The order of the low levels of He₄H⁷⁺ (centred square, R = 0.8 bohr)

Two electrons move in the continuum around fixed nuclei: He(1), He(2), He(3) and He(4) go round a square, at a distance R from H at its centre, where R = 0.8. In atomic units Ĥ = h₁ + h₂ + 1/r₁₂, with h = −∇²/2 − 1/r_H − 2/r_He(1) − 2/r_He(2) − 2/r_He(3) − 2/r_He(4). Energies omit the nuclear repulsion, 4·2/0.8 + 4·4/1.1314 + 2·4/1.6 ≈ 29.142. The point group is D4h, with H at (0, 0, 0) and He(1) at (0.80, 0, 0) and the others placed by symmetry. Levels are numbered 1¹A₁g, 2¹A₁g, … in each sector. How much of their order can be proved?

Bounds are rounded outwards (lower ones down, upper ones up). Gaps come from the printed numbers.

The states of h below −2 are counted by the eigenvalues above 1 of its Birman–Schwinger kernel. Expanding that in 1925 Sturmians, with a bound on the rest, shows that eigenvalue number 29 is at most 0.964, so there are only 28: 5×a₁g + 5×eu + 2×b₁g + 3×a₂u + 2×b₂g + 2×eg + b₂u + b₁u. Gaussian orbitals |i⟩ approximate those, and 2×a₁g + 2×eu + b₂g + eg more allow for correlation. Bounds on their residuals prove h ≥ Σ eᵢ|i⟩⟨i| − 2(1 − P), where P projects on all 37. These are the main ones used below, with their radius about the centre of charge, their mean inverse distance from each kind of centre (which shows where they sit) and their e:

orbital | √⟨r²⟩ | ⟨1/r_H⟩ | ⟨1/r_He(1)⟩ | e
1a₁g | 0.745 | 1.91 | 1.27 | −9.585
1eu | 0.974 | 1.23 | 1.25 | −7.361
1b₁g | 1.14 | 1.02 | 1.24 | −5.595
1a₂u | 1.12 | 1.11 | 0.88 | −5.512
2a₁g | 1.4 | 1.35 | 0.88 | −4.847
1b₂g | 1.4 | 0.83 | 0.83 | −4.231
3a₁g | 1.6 | 0.78 | 0.73 | −3.828
1eg | 1.5 | 0.78 | 0.73 | −3.818
2eu | 2.0 | 0.67 | 0.64 | −3.497

Without repulsion a configuration has its bare energy, the sum of its e. A state with an electron outside P is only known to lie above −9.585 − 2 = −11.585, a ceiling on every bound from these orbitals. Bazley's projection restores part of the repulsion: by Cauchy–Schwarz, 1/r₁₂ is at least the operator that is (Q r₁₂ Q)⁻¹ on a set Q of configurations and 0 elsewhere, so that replacement lowers every level. Here Q holds all 1369 products, and the true Ĥ in the same space gives upper bounds (46 s). Each gap is relative to the level's distance below the one-electron ion at −9.584.

level | leading configuration (uncertified) | its bare energy | lower | upper | gap
1¹A₁g | (1a₁g)² 98% | −9.585 − 9.585 = −19.170 | −17.971 | −17.911 | 0.72%
1³Eu | 1a₁g 1eu over 99% | −9.585 − 7.361 = −16.946 | −16.116 | −16.102 | 0.21%
1¹Eu | 1a₁g 1eu 98% | −9.585 − 7.361 = −16.946 | −15.734 | −15.647 | 1.4%
1¹B₁g | 1a₁g 1b₁g 74% | −9.585 − 5.595 = −15.180 | −14.378 | −14.345 | 0.69%
1³B₁g | 1a₁g 1b₁g over 99% | −9.585 − 5.595 = −15.180 | −14.348 | −14.306 | 0.89%
1³A₂u | 1a₁g 1a₂u 99% | −9.585 − 5.512 = −15.097 | −14.294 | −14.259 | 0.75%
1¹A₂u | 1a₁g 1a₂u 98% | −9.585 − 5.512 = −15.097 | −14.147 | −14.055 | 2.1%
1³A₂g | (1eu)² over 99% | −7.361 − 7.361 = −14.722 | −13.887 | −13.869 | 0.42%
1¹B₂g | (1eu)² 94% | −7.361 − 7.361 = −14.722 | −13.877 | −13.855 | 0.52%
2¹A₁g | (1eu)² 77% | −7.361 − 7.361 = −14.722 | −13.721 | −13.634 | 2.1%
1³A₁g | 1a₁g 2a₁g 98% | −9.585 − 4.847 = −14.432 | −13.682 | −13.663 | 0.47%
2¹B₁g | (1eu)² 73% | −7.361 − 7.361 = −14.722 | −13.572 | −13.414 | 4.1%
3¹A₁g | 1a₁g 2a₁g 75% | −9.585 − 4.847 = −14.432 | −13.463 | −13.392 | 1.9%
1³B₂g | 1a₁g 1b₂g 98% | −9.585 − 4.231 = −13.816 | −13.088 | −13.069 | 0.55%
2¹B₂g | 1a₁g 1b₂g 92% | −9.585 − 4.231 = −13.816 | −13.007 | −12.953 | 1.6%
2³A₁g | 1a₁g 3a₁g 98% | −9.585 − 3.828 = −13.413 | −12.746 | −12.718 | 0.89%
1³Eg | 1a₁g 1eg 98% | −9.585 − 3.818 = −13.403 | −12.733 | −12.706 | 0.86%
1¹Eg | 1a₁g 1eg 93% | −9.585 − 3.818 = −13.403 | −12.731 | −12.703 | 0.90%
4¹A₁g | 1a₁g 3a₁g 94% | −9.585 − 3.828 = −13.413 | −12.715 | −12.667 | 1.6%
2³Eu | 1a₁g 2eu 98% | −9.585 − 3.497 = −13.082 | −12.522 | −12.509 | 0.44%
2¹Eu | 1a₁g 2eu 94% | −9.585 − 3.497 = −13.082 | −12.495 | −12.470 | 0.87%
3³Eu | 1eu 1b₁g 97% | −7.361 − 5.595 = −12.956 | −12.267 | −12.242 | 0.94%

The same calculation puts every other level at −12.113 or above, so exactly 9·1 + 3·2 + 6·3 + 4·6 = 57 states lie lower, counting each level's spin and spatial degeneracy. The proved order is 1¹A₁g < 1³Eu < 1¹Eu < {1¹B₁g, 1³B₁g} < 1³A₂u < 1¹A₂u < {1³A₂g, 1¹B₂g} < {2¹A₁g, 1³A₁g} < {2¹B₁g, 3¹A₁g} < 1³B₂g < 2¹B₂g < {2³A₁g, 1³Eg, 1¹Eg, 4¹A₁g} < 2³Eu < 2¹Eu < 3³Eu, with chains of overlapping enclosures in braces. Within braces, 2³A₁g lies below 4¹A₁g. Repulsion puts 1³A₁g below 2¹B₁g, although 1a₁g 2a₁g starts 0.290 above (1eu)².

Separate Temple–Lehmann bounds with correlated Gaussians narrow 1¹A₁g to [−17.9163416, −17.9163177], 1³Eu to [−16.103480, −16.103345] and 1¹Eu to [−15.656719, −15.656484].

Where one configuration makes up at least half of both a triplet and a singlet of the same symmetry, the best of these enclosures test Hund's rule. The means are those of the pure configuration in each spin:

configuration | levels | ⟨r₁₂⟩ | ⟨1/r₁₂⟩ | singlet − triplet | lower level
1a₁g 1eu | 1³Eu, 1¹Eu | 1.32, 0.943 | 0.859, 1.38 | [0.446626, 0.446996] | triplet
1a₁g 1b₁g | 1³B₁g, 1¹B₁g | 1.28, 1.23 | 0.888, 1.11 | [−0.072, 0.003] | undecided
1a₁g 1a₂u | 1³A₂u, 1¹A₂u | 1.34, 1.16 | 0.858, 1.10 | [0.112, 0.239] | triplet
1a₁g 2a₁g | 1³A₁g, 3¹A₁g | 1.47, 1.39 | 0.798, 1.07 | [0.200, 0.290] | triplet
1a₁g 1b₂g | 1³B₂g, 2¹B₂g | 1.51, 1.48 | 0.772, 0.866 | [0.062, 0.135] | triplet
1a₁g 3a₁g | 2³A₁g, 4¹A₁g | 1.63, 1.62 | 0.711, 0.764 | [0.003, 0.079] | triplet
1a₁g 1eg | 1³Eg, 1¹Eg | 1.60, 1.59 | 0.723, 0.778 | [−0.025, 0.030] | undecided
1a₁g 2eu | 2³Eu, 2¹Eu | 2.00, 1.98 | 0.593, 0.660 | [0.014, 0.052] | triplet